Weighted cluster bounds for the Emery model on the CuO₂ plane

Spin-½ holes move on an infinite two-dimensional lattice with sites A, B and C in each cell. A is copper, and the rest oxygen. Each cell's bonds, with the far end's cell offset in brackets, are of two types:
  α (Cu–O): A–B, A–C, B–A(1,0), C–A(0,1), with t = 1, V = 1
  β (O–O): B–C, B–C(1,0), C–B(0,1), B–C(1,−1), with t = 0.5, V = 0
Coordination numbers are 4 for A, and 6 for B and C.

  H = Σ_bonds [−t T_ij + V n_i n_j] + Σ_sites [U d_i + ε n_i],

with T_ij = Σ_σ (c†_iσ c_jσ + h.c.), n_i = n_i↑ + n_i↓ and d_i = n_i↑ n_i↓. Here U = 10, ε = 0 on A; U = 4, ε = 3 on B and C. There are n = 1/2 holes per site, or 3/2 per cell, and e is the ground-state energy per site. How well do clusters of 2 to 8 sites bound e from below?

Bounds are rounded outwards (lower ones down, upper ones up), and levels are rounded down unless marked “about”. Unless stated otherwise, gaps and percentages come from the printed numbers.

Single bonds. Sharing each site's terms equally among its bonds writes H as a sum of two-site operators h.
  α, 4 per cell (1 = A, 2 = B): h = −T_12 + n_1 n_2 + 2.5 d_1 + (2/3) d_2 + 0.5 n_2. Its covalent and two ionic singlets form [[1.5, −√2, −√2], [−√2, 2.5, 0], [−√2, 0, 5/3]]. With N = 0 to 4 holes the lowest levels are 0, 0.25 − 0.25√17 ≥ −0.7808, −0.2615, 13/3 − (1/3)√13 ≥ 3.1314 and 49/6.
  β, 4 per cell (1 = B, 2 = C): h = −0.5 T_12 + (2/3)(d_1 + d_2) + 0.5(n_1 + n_2). Its covalent and even ionic singlets form [[1, −1], [−1, 5/3]]. The levels are 0, 0, 4/3 − (1/3)√10 ≥ 0.2792, 5/3 and 10/3.
The minima add, so e ≥ [4 × (−0.7808) + 4 × (0)]/3 ≥ −1.0411.

Upper bounds come from trial states. Uncorrelated sites, filled at random so as to minimize just the on-site terms, have energy 5/6. A Hartree–Fock state (local spins up to 0.34, a net spin of 0.08 per site) gives e ≤ 0.1315. Separate strips holding 13/16 of the bonds, in matrix-product states of bond dimension 120, give e ≤ 0.1080. A gap is the distance from a lower bound to 0.1080, relative to the energy 5/6 − 0.1080 ≈ 0.7253 gained over the uncorrelated sites.

Anderson's clusters. Averaging a ground state over the lattice's symmetries keeps its energy and gives equivalent terms equal means. The equivalent sites are B ~ C. So if a cluster operator h has the same total coefficient, for each type of term, as one cell of H − μ Σ n_i, then 3e − 1.5μ = ⟨h⟩, which is at least the lowest level λ of h over all sectors of particle number and Sᶻ. Each bound has its own best μ, and a cluster's means refer to a mixture of the lowest states of h with the right density. The table gives the lower bound on e when each total is shared equally, and when the shares are optimized. Sites are named by position, so B10 is site B of cell (1,0).
row | sites | shape | bonds | largest sector | equal weights | optimized | gap | seconds
(a) | A00 B00 C00 | triangle | 2α 1β | 9 | −0.6422 | −0.6422 | 103% | <0.1
(b) | B01 C10 A11 B11 | two triangles | 3α 2β | 36 | −0.6017 | −0.5836 | 95% | 0.1
(c) | B01 C10 A11 B11 C11 | four triangles | 4α 4β | 100 | −0.3504 | −0.3504 | 63% | 0.1
(d) | A01 B01 C10 A11 B11 C11 | four triangles, one dangling site | 5α 4β | 400 | −0.4646 | −0.2234 | 46% | 0.6
(e) | A01 B01 C01 C10 A11 B11 C11 | five triangles | 6α 5β | 1225 | −0.3580 | −0.1812 | 40% | 2
(f) | B00 B01 A10 B10 C10 A11 B11 | four triangles | 6α 4β | 1225 | −0.3362 | −0.2037 | 43% | 1
(g) | A00 B00 C00 A01 B01 A10 C10 A11 | four triangles, 4-ring | 8α 4β | 4900 | −0.2018 | −0.2018 | 43% | 3
(h) | B01 B02 C10 A11 B11 C11 A12 B12 | six triangles | 7α 6β | 4900 | −0.3296 | −0.1424 | 35% | 8
With equal weights (d) and (e) each lose to some smaller cluster. Optimized, (e) with 7 sites beats every equal-weight row.

Number the sites as listed, from 1. Row (b) has bonds α 13 23 34, β 12 24. Its optimized weights, at μ = 0.39, round to
  h = −3.15(T_13 + T_34)/2 − 0.85 T_23 − 2(T_12 + T_24)/2 + 10 d_3 + 4.59(d_1 + d_4)/2 + 3.41 d_2 + 1.9(n_1 n_3 + n_3 n_4)/2 + 2.1 n_2 n_3 + 3.82(n_1 + n_4)/2 + 1.4 n_2 − 0.39 n_3.
With 0, 1, 2, … holes the lowest levels are about 0.00, −2.335, −2.336, 0.58, 4.63, 9.49, 16.06, 25.60, 43.66. The proved minimum gives e ≥ [−2.3358 + 0.39 × 1.5]/3 = −0.5836.

Row (d) has bonds α 12 24 34 45 46, β 23 26 35 56. Its optimized weights, at μ = 3.14, round to
  h = −1.73 T_12 − 1.38 T_24 − 0.34(T_34 + T_46)/2 − 0.55 T_45 − 1.41(T_23 + T_26)/2 − 0.59(T_35 + T_56)/2 + 1.69 d_1 + 8.31 d_4 + 5.03 d_2 + 2.25(d_3 + d_6)/2 + 0.72 d_5 − 1.47 n_1 n_2 + 1.27 n_2 n_4 + 3.17(n_3 n_4 + n_4 n_6)/2 + 1.03 n_4 n_5 + 2.48 n_2 − 2.32(n_3 + n_6)/2 − 0.44 n_5 + 0.75 n_1 − 3.89 n_4.
The levels are about 0.00, −4.36, −5.380, −5.380, −5.381, −5.26, −5.15, −4.56, −3.85, −1.20, 2.99, 11.55, 27.16. The proved minimum gives e ≥ [−5.3812 + 3.14 × 1.5]/3 ≥ −0.2238. A separate certificate, not shown, has less rounded coefficients, and its own minimum over all particle numbers gives −0.2234.

Row (h) has bonds α 14 27 34 45 46 67 78, β 13 16 26 35 56 68. In its certificate, at μ = 3, h is the sum over rows of the coefficient times the average of the operators.
operators | equal share | mean at equal shares (uncertified) | optimized coefficient, rounded
T_ij on α bonds, total −4:
  T_14, T_45 | 2/7 | 0.92 | −0.48
  T_27, T_78 | 2/7 | 0.95 | 0.08
  T_34 | 1/7 | 0.98 | −0.65
  T_46 | 1/7 | 0.61 | −1.73
  T_67 | 1/7 | 0.81 | −1.22
T_ij on β bonds, total −2:
  T_13, T_35 | 1/3 | 0.76 | 0.15
  T_16, T_56 | 1/3 | 0.44 | −0.97
  T_26, T_68 | 1/3 | 0.62 | −1.18
d_i on A, total 10:
  d_4 | 1/2 | 0.05 | 8.11
  d_7 | 1/2 | 0.05 | 1.89
d_i on B and C, total 8:
  d_1, d_5 | 1/3 | 0.02 | 1.24
  d_2, d_8 | 1/3 | 0.02 | 0.28
  d_3 | 1/6 | 0.02 | 0.15
  d_6 | 1/6 | 0.03 | 6.33
n_i n_j on α bonds, total 4:
  n_1 n_4, n_4 n_5 | 2/7 | 0.16 | 2.41
  n_2 n_7, n_7 n_8 | 2/7 | 0.19 | 0.4
  n_3 n_4 | 1/7 | 0.20 | 0.39
  n_4 n_6 | 1/7 | 0.23 | 0.72
  n_6 n_7 | 1/7 | 0.24 | 0.08
n_i on B and C, total 0:
  n_1, n_5 | 1/3 | 0.36 | −1.73
  n_2, n_8 | 1/3 | 0.38 | −0.26
  n_3 | 1/6 | 0.44 | −0.03
  n_6 | 1/6 | 0.42 | 2.02
n_i on A, total −3:
  n_4 | 1/2 | 0.68 | −2.56
  n_7 | 1/2 | 0.76 | −0.44
The levels are about 0.00, −3.44, −4.73, −4.927, −4.928, −4.925, −4.910, −4.87, −4.79, −4.67, −4.55, −4.25, −3.10, −0.09, 4.31, 14.49, 28.00. The proved minimum gives e ≥ [−4.9277 + 3 × 1.5]/3 ≥ −0.1426. A separate certificate with less rounded coefficients gives −0.1424. Equal weights let ⟨T_34⟩ exceed ⟨T_46⟩ by 0.37, and the optimum brings both to about 0.75.

Reweighting (h) gains 0.1872, or 43% of its gap at equal weights. By the unrounded bounds of separate runs, reweighting only T_ij gives 23% of that gain, only n_i n_j gives 4%, only n_i gives 3% and only d_i gives 2%. Reweighting all but T_ij gives 15%, all but n_i n_j gives 95%, all but n_i gives 85% and all but d_i gives 82%.

The gap 0.2504 of (h) splits among the terms of H by the difference of their uncertified means:
term | coefficient per site | mean in the bound | in the best trial state | part of the gap
T_ij on α bonds | −4/3 | 0.7492 | 0.6345 | 0.1529
T_ij on β bonds | −2/3 | 0.4779 | 0.3113 | 0.1111
d_i on A | 10/3 | 0.0367 | 0.0363 | −0.0013
d_i on B and C | 8/3 | 0.0159 | 0.0144 | −0.0040
n_i n_j on α bonds | 4/3 | 0.2077 | 0.2233 | 0.0208
n_i on B and C | 2 | 0.3667 | 0.3522 | −0.0290
These approximate parts add up to 0.2505.

Result: −0.1424 ≤ e ≤ 0.1080, a gap of 35%. The lower bound comes from the separate certificate for row (h). The best mean-field energy found, 0.1315, is too high by 0.0235 to 0.2739.